Orientation of ⁹Be¹⁶O in 80 kV/cm and 2000 GW/cm²

Treat ⁹Be¹⁶O as a rigid linear rotor with B = 48.39 GHz. A static field of 80 kV/cm acts on its dipole of 6.44 D, and a nonresonant laser of 2000 GW/cm², polarized along that field, acts on its polarizability anisotropy of 0.19 Å³ (B3LYP/def2-TZVPPD). The coupling is 0.5034 GHz per D·kV/cm and 0.3163 GHz per Å³·GW/cm². In units of B, rounded, with constants dropped and nuclear spin ignored,

H = J² − 5.36 cos θ − 2.48 cos²θ,

where θ is the angle between axis and field. The angular momentum J has projection M = 0 on the field. Bound the lowest energy E in this sector, and its ⟨cos θ⟩. All claims are about this model, not about experiment.

Bounds, including derived ones and the tabulated min U and max U, are rounded outwards (lower ones down, upper ones up). Slacks come from the printed numbers.

Put c = cos θ and write the state's θ dependence as f(c). Then H takes f to −(1 − c²)f″ + 2cf′ + (−5.36c − 2.48c²)f. Dropping the derivatives gives E ≥ −7.84, from c = 1. The field-free state f = 1 has ⟨c⟩ = 0 and ⟨c²⟩ = 1/3, so E ≤ −0.826.

For f = exp(∫W dc) the local energy is

U = −5.36c − 2.48c² + 2cW − (1 − c²)(W′ + W²),

and Barta's inequalities put E between its least and greatest values on [−1, 1]. The least is concave in W, so finding a good polynomial W is a convex problem.

W = 1.88 gives U = −3.5344 − 1.6c + 1.0544c², with minimum −4.1414 at c = 0.76.

W = 2.0165 − 0.141c gives U ≈ −3.92527 − 0.75835c + 1.14339c² − 0.56865c³ + 0.01988c⁴, with minima −4.0893 at c = 0.56 and −4.0890 at c = 1.

W = 2.08308 − 0.2807c + 0.08c² gives U ≈ −4.058522 − 0.184399c + 0.605037c² − 0.804529c³ + 0.405685c⁴ − 0.044912c⁵ + 0.0064c⁶, with minima −4.07796 at c = 0.28 and −4.07798 at c = 0.87.

In the table, Ritz's upper bound uses a polynomial f of one degree more than W. Degree 25 gives E ≤ −4.07431808, which is 3.25 below the field-free state's energy. Slack is the distance from min U up to that bound, relative to 3.25. The moments are those of the dual optimum, an uncertified distribution on the lowest points of U.

degree of W | min U | slack | max U | Ritz | ⟨c⟩ | ⟨c²⟩ | time
0 | −4.142 | 2.1% | −0.8 | −3.32 | 0.769 | 0.591 | 40 ms
1 | −4.090 | 0.48% | −1.4 | −3.97 | 0.751 | 0.612 | 60 ms
2 | −4.0780 | 0.11% | −2.0 | −4.0665 | 0.748 | 0.617 | 100 ms
3 | −4.0756 | 0.039% | −2.4 | −4.07398 | 0.748 | 0.618 | 100 ms
5 | −4.07451 | 0.0059% | −3.25 | −4.07431790 | 0.748 | 0.619 | 200 ms
7 | −4.074355 | 0.0011% | −3.72 | −4.07431808 | 0.748 | 0.619 | 300 ms
10 | −4.0743213 | 9.9×10⁻⁵% | −4.014 | −4.07431808 | 0.748 | 0.619 | 500 ms

The state of degree 25 has ⟨c⟩ = 0.748 and ⟨c²⟩ = 0.619. Altogether −4.0743213 ≤ E ≤ −4.07431808, or about −197.2 GHz for ⁹Be¹⁶O. Barta's lower bound is closer than Ritz's upper one at degree 0, 1 and 2. The constant W = 5.36/2 would make U flat, and the bound exact, if the cos²θ coupling were W² ≈ 7.18 in place of 2.48.

E is concave in the coupling x = 5.36 of cos θ, with slope −⟨cos θ⟩. Lower bounds on either side (each from its own W), with the Ritz bound at x (rounded up), therefore enclose the slope. W of degree 0 gives E ≥ −3.38 at x = 4.36 and E ≥ −4.92 at 6.36, so (−3.38 + 4.07)/1 ≤ ⟨cos θ⟩ ≤ (−4.07 + 4.92)/1, or 0.69 ≤ ⟨cos θ⟩ ≤ 0.85. W of degree 1 gives E ≥ −3.348 at x = 4.36 and E ≥ −4.849 at 6.36, so (−3.348 + 4.074)/1 ≤ ⟨cos θ⟩ ≤ (−4.074 + 4.849)/1, or 0.726 ≤ ⟨cos θ⟩ ≤ 0.775. W of degree 10 gives E ≥ −4.051891 at x = 5.33 and E ≥ −4.09677 at 5.39, so (−4.051891 + 4.074318)/0.03 ≤ ⟨cos θ⟩ ≤ (−4.074318 + 4.09677)/0.03, or 0.74756 ≤ ⟨cos θ⟩ ≤ 0.74840. The mean dipole of ⁹Be¹⁶O along the field is between 4.8142 and 4.8197 D.

Gaps and ratios use the printed bounds unless stated. Intermediate decimals and uncertified values are each rounded from full precision. The final lower bound is the table's at degree 10.